9 + 3 unequal charges on the sphere S² with the long-range repulsion −r

12 classical particles lie on the unit sphere in ℝ³: 9 of kind A with charge q = 1 and 3 of kind B with charge q = 2. A pair at chord distance r has the energy qq′ times −r. Enclose the lowest total energy E₀.

Bounds are rounded outwards (lower ones down, upper ones up). Unless stated otherwise, gaps come from the printed bounds, and shares of the gap are rounded so that they add up.

With t = x·y = 1 − r²/2, two unit charges have f(t) = −(2 − 2t)^(1/2). The zonal polynomials of S² are P₁ = t, P₂ = (3t² − 1)/2, P₃ = (5t³ − 3t)/2, P₄ = (35t⁴ − 30t² + 3)/8, … By the addition theorem, Σ_ij z_i z_j P_k(t_ij) ≥ 0 for any weights z.

First take z = q. Then any h = Σ c_k P_k ≤ f with c₁, c₂, … ≥ 0 gives E₀ ≥ [225c₀ − 21h(1)]/2, as Σq = 15 and Σq² = 21. That is the Delsarte–Yudin problem for M = 75/7 ≈ 10.714 equal particles. If their low multipoles vanished, a particle's partners would have Σ t^j = M⟨t^j⟩ − 1, with the uniform average ⟨t^j⟩, that is −1, 2.5714, −1, 1.1429, −1, … The best h of degree m touches f at the nodes t of their Gauss or Radau rule, with weights w, and proves 10.5 Σ w f. The table uses the unrounded t and w.
m | t (w) | f(t) | lower bound
1 | −0.103 (9.71) | −1.485 | −151.50
2 | −1 (2.33), 0.180 (7.38) | −2.000, −1.280 | −148.22
3 | −0.655 (4.42), 0.357 (5.3) | −1.819, −1.134 | −147.437
4 | −1 (0.75), −0.505 (4.21), 0.396 (4.75) | −2.000, −1.735, −1.099 | −147.357

A single h touches f at the same t for all pairs, whatever their charges. Instead give pairs of the kinds a and b their own h_ab = c_ab + Σ G_k[a, b] P_k ≤ f. If the matrices G_k are positive semidefinite, each multipole term T_k = ½ Σ_ij q_i q_j G_k[a_i, a_j] P_k(t_ij) is nonnegative, and E is a constant plus Σ_pairs qq′(f − h_ab) + Σ T_k. A certificate of degree 4, checked in interval arithmetic, is
h_AA = −1.34291 + 0.7766 P₁ + 0.1567 P₂ + 0.051 P₃ + 0.0138 P₄
h_AB = −1.34852 + 0.7599 P₁ + 0.137 P₂ + 0.0343 P₃ + 0.0055 P₄
h_BB = −1.35525 + 0.7437 P₁ + 0.1198 P₂ + 0.0231 P₃ + 0.0022 P₄
The G_k pass an exact positivity test, with determinants 0.00011, 3.7×10⁻⁶, 1.6×10⁻⁶, 1.1×10⁻⁷. The constant is qq′c_ab for each pair, less ½q² Σ_k G_k[a, a] for each particle:
E₀ ≥ 36 × (−1.34291) + 54 × (−1.34852) + 12 × (−1.35525) − 4.5 × 0.9981 − 6 × 0.8888 = −147.25209.

Semidefinite programs give the best certificates. The middle columns are the dual optimum's nearest shell with at least 0.05 partners, as t (partners), and are uncertified.
degree | A around A | A around B | B around B | lower bound | seconds
1 | −0.037 (8) | −0.122 (9) | −0.214 (2) | −151.44 | 0.07
2 | 0.276 (6.49) | 0.146 (6.13) | 0.004 (2) | −148.153 | 0.1
4 | 0.568 (3.52) | 0.298 (4.82) | 0.089 (1.49) | −147.2465 | 0.2
5 | 0.562 (3.74) | 0.345 (3.52) | 0.116 (2) | −147.2236 | 0.2
9 | 0.568 (3.74) | 0.339 (3.33) | 0.148 (2) | −147.2183 | 0.3
16 | 0.568 (3.74) | 0.339 (3.33) | 0.148 (2) | −147.2183 | 0.6

The best of 800 numerical descents (point group C3v) has its nearest pairs in these ranges (up to four in a row).
pairs | t (partners) | energy of all such pairs
A around A | 0.59 (2), 0.53 to 0.47 (2), −0.17 (0.67), −0.24 to −0.25 (2) | −47.02086
A around B | 0.42 (1), 0.35 (2), −0.33 (2), −0.61 (2) | −84.50436
B around B | 0.15 (2) | −15.68181
So −147.2183 ≤ E₀ ≤ −147.2070. Relative to the correlation energy (the 11.21 saved over random positions), the gap is 1.3% with a single h of degree 4, and with matrices 38% at degree 1, 8.4% at 2, 0.35% at 4, 0.15% at 5, 0.10% at 9 and 0.10% at 16.

From unrounded values, the last gap comes from f − h on AB pairs (25%), T₆ (23%), f − h on AA pairs (16%), T₃ (13%) and other terms, each no larger (23% in all). In the degree-16 certificate, the top eigenvectors of G₁, G₂, …, times the charges, weight a B 1.95, 1.68, 1.18, 0.44 times as much as an A, against the charge ratio 2.